Choosing moments to bound the energy of a nine-site piece of the triangular lattice in the Hubbard model

The sites, with one orbital each, lie on a triangular grid:

           1
 2   3   4   5
   6       7   8
         9

The 12 nearest-neighbour bonds are 2–3–4–5, 7–8, 1–4, 1–5, 2–6, 3–6, 4–7, 5–7, 5–8 and 7–9. The Hamiltonian is H = −t Σ hᵢⱼ + U Σ nᵢ↑nᵢ↓, where hᵢⱼ = Σσ (c†ᵢσ cⱼσ + h.c.) hops along a bond. Here t = 1 and U = 6, so energies are in units of t.

E₀ is the lowest energy of this finite lattice model with nine electrons. Which of 11 families of constraints raise a lower bound on it most?

Bounds are rounded outwards (lower ones down, upper ones up), and in the table of candidates, shares between 1.5% and 2% are rounded down. Unless stated otherwise, gaps and percentages come from the printed numbers.

The one-electron levels are −3.119, −2.039, −0.856, −0.228, 0.417, 1, 1.206, 1.542 and 2.079, so nine free electrons leave an open shell, with one in the orbital at 0.417, at a total of −12.07. With the interaction, the best determinant found gives E₀ ≤ −2.9348, and a Lanczos vector of spin 1/2 over 15,876 determinants gives E₀ ≤ −3.9850. Their difference, 1.0502, serves as the correlation energy.

A ground state chosen with total Sᶻ = ½ makes the matrix ⟨A†B⟩ positive semidefinite for A, B in any list of operators, and has ⟨A†(Σnᵢ − 9)⟩ = ⟨A†(Sᶻ − ½)⟩ = 0, so the least ⟨H⟩ under these conditions is a lower bound. The first list has 1, cᵢσ, nᵢ, nᵢ↑nᵢ↓, cᵢ↑cᵢ↓, the spins Sᵢ and their adjoints. Averaging over the symmetry (2↔6) leaves 398 unknown moments, and the bound is −11.6523. No state has the optimal moments found. They make site 7 empty, single and double with probabilities p₀ = 0.000, p₁ = 1.000 and p₂ = 0.000, for which Cauchy–Schwarz limits √(⟨h₄₇⟩² + ⟨h₅₇⟩² + ⟨h₇₈⟩² + ⟨h₇₉⟩²) to √(8p₁)(√p₀ + √p₂) = 0.00, yet they have √(0.594² + 0.542² + 0.887² + 1.510²) = 1.93.

At site 3 the equations of motion are
  [c₃↑, H] = −c₂↑ − c₄↑ − c₆↑ + 6n₃↓c₃↑,
  [n₃↓c₃↑, H] = 6n₃↓c₃↑ − (n₃↓c₂↑ − S⁻₃c₂↓ + c†₂↓c₃↑c₃↓) − (n₃↓c₄↑ − S⁻₃c₄↓ + c†₄↓c₃↑c₃↓) − (n₃↓c₆↑ − S⁻₃c₆↓ + c†₆↓c₃↑c₃↓).
They suggest some of these 11 candidates, each taken together with adjoints, spin-rotated images and i ↔ j:
- Hubbard operators: nᵢ↓cᵢ↑ on the 9 sites
- bond hops: c†ᵢσ cⱼσ′ on the 12 bonds
- spin-dressed electrons: Sᶻᵢcⱼ↑ + S⁻ᵢcⱼ↓ on the 12 bonds
- charge-dressed electrons: nᵢcⱼ↑ on the 12 bonds
- pair-dressed holes: c†ⱼ↓cᵢ↑cᵢ↓ on the 12 bonds
- assisted hops: Σσ (nᵢ,−σ − ½)c†ᵢσ cⱼσ on the 12 bonds
- spin-dressed Hubbard operators: Sᶻᵢ(nⱼ↓ − ½)cⱼ↑ + S⁻ᵢ(nⱼ↑ − ½)cⱼ↓ on the 12 bonds
- distant spin dressings: Sᶻᵢcₖ↑ + S⁻ᵢcₖ↓ on the 11 pairs i, k two bonds apart
- distant pair dressings: c†ₖ↓cᵢ↑cᵢ↓ on the 11 pairs i, k two bonds apart
- two-site density matrices: ρ ⪰ 0 on the 12 bonds
- three-site density matrices: ρ ⪰ 0 on the 17 connected triples

Each round tries every candidate left. The table gives the share of the remaining gap that it closes, and the best is kept. A row ends when its family is kept, and too large means over 3500 moments. Nothing tried in round 4 reaches 2%, so we stop there. Figures for sets whose bounds aren't printed use unrounded values.

candidate | round 1 | round 2 | round 3 | round 4
Hubbard operators | 80% | 14% | 21%
bond hops | 83%
spin-dressed electrons | <0.1% | 21% | 20% | too large
charge-dressed electrons | 65% | 3% | <0.1% | too large
pair-dressed holes | 49% | 4% | 0% | too large
assisted hops | 63% | 31%
spin-dressed Hubbard operators | <0.1% | 0% | too large | too large
distant spin dressings | <0.1% | 1% | 1.5% | too large
distant pair dressings | 6% | 0% | 0.5% | too large
two-site density matrices | 50% | 6% | 8% | 1%
three-site density matrices | 82% | too large | too large | too large

round | added | moments | largest block | seconds for the kept set | E₀ ≥ | gap/correlation energy
1 | bond hops | 1424 | 65 | 2.1 | −5.2732 | 123%
2 | assisted hops | 2865 | 107 | 9.1 | −4.8779 | 85%
3 | Hubbard operators | 2923 | 107 | 11 | −4.6942 | 68%

The spin-dressed electrons work together with the bond hops: they raise the bound by under 0.001 in round 1, but by 0.276 in round 2. Once the bond hops are in, the gain from Hubbard operators falls from 6.147 to 0.176. Leaving one family out of the final set multiplies its gap by 1.77 (bond hops), 1.57 (assisted hops) and 1.26 (Hubbard operators).

Here are some uncertified moments of the optima found, beside the symmetry-averaged trial state's.

moment | round 1 | round 2 | round 3 | trial state
⟨n₁⟩ | 1.000 | 1.000 | 1.003 | 0.993
⟨n₂⟩ | 0.996 | 0.994 | 0.998 | 0.980
⟨n₃⟩ | 1.003 | 1.006 | 1.004 | 1.029
⟨n₄⟩ | 1.006 | 1.005 | 1.003 | 1.017
⟨n₅⟩ | 0.977 | 0.990 | 0.984 | 0.993
⟨n₁↑n₁↓⟩ | 0.062 | 0.059 | 0.059 | 0.049
⟨n₂↑n₂↓⟩ | 0.050 | 0.049 | 0.050 | 0.045
⟨n₃↑n₃↓⟩ | 0.070 | 0.073 | 0.073 | 0.079
⟨n₄↑n₄↓⟩ | 0.077 | 0.086 | 0.087 | 0.091
⟨n₅↑n₅↓⟩ | 0.057 | 0.071 | 0.074 | 0.075
⟨h₁₄⟩ | 0.689 | 0.669 | 0.654 | 0.521
⟨h₁₅⟩ | 0.838 | 0.784 | 0.819 | 0.766
⟨h₂₃⟩ | 0.653 | 0.608 | 0.573 | 0.319
⟨h₂₆⟩ | 0.717 | 0.708 | 0.750 | 1.104
⟨h₃₄⟩ | 0.922 | 0.923 | 0.888 | 1.005

The mean occupations per one-electron orbital, each rounded on its own, are:

level | round 1 | round 2 | round 3 | trial state
−3.119 | 1.733 | 1.758 | 1.799 | 1.748
−2.039 | 1.728 | 1.698 | 1.669 | 1.623
−0.856 | 1.705 | 1.655 | 1.580 | 1.472
−0.228 | 1.435 | 1.383 | 1.362 | 1.287
0.417 | 1.032 | 0.990 | 0.994 | 1.124
1.000 | 0.638 | 0.640 | 0.623 | 0.428
1.206 | 0.369 | 0.465 | 0.454 | 0.506
1.542 | 0.256 | 0.261 | 0.303 | 0.463
2.079 | 0.104 | 0.152 | 0.215 | 0.350

With the multipliers checked in interval arithmetic, the families kept give −4.6942 ≤ E₀ ≤ −3.9850. For other values of U, here is the bracket with the first list and Hubbard operators, and the share of it that one more family closes. Families that would need 1800 moments or more in the original model are left out.

U | −8 | −2 | 1 | 2 | 4 | 8 | 16
E₀ ≤ | −37.396 | −17.248 | −9.914 | −8.090 | −5.484 | −3.094 | −1.607
E₀ ≥ | −38.938 | −17.659 | −10.071 | −8.671 | −6.782 | −4.590 | −2.670
bond hops | 12% | 25% | 22% | 28% | 26% | 27% | 26%
spin-dressed electrons | 18% | 35% | 67% | 68% | 66% | 72% | 79%
charge-dressed electrons | 33% | 45% | 43% | 29% | 20% | 17% | 14%
pair-dressed holes | 32% | 34% | 23% | 17% | 12% | 8% | 5%
assisted hops | 6% | 2% | 2% | 9% | 13% | 22% | 31%
spin-dressed Hubbard operators | 7% | 13% | 13% | 17% | 21% | 38% | 69%
distant spin dressings | 7% | 11% | 25% | 19% | 12% | 9% | 6%
distant pair dressings | 12% | 12% | 9% | 4% | 1% | 0.5% | 0.1%
two-site density matrices | 23% | 14% | 10% | 14% | 11% | 11% | 12%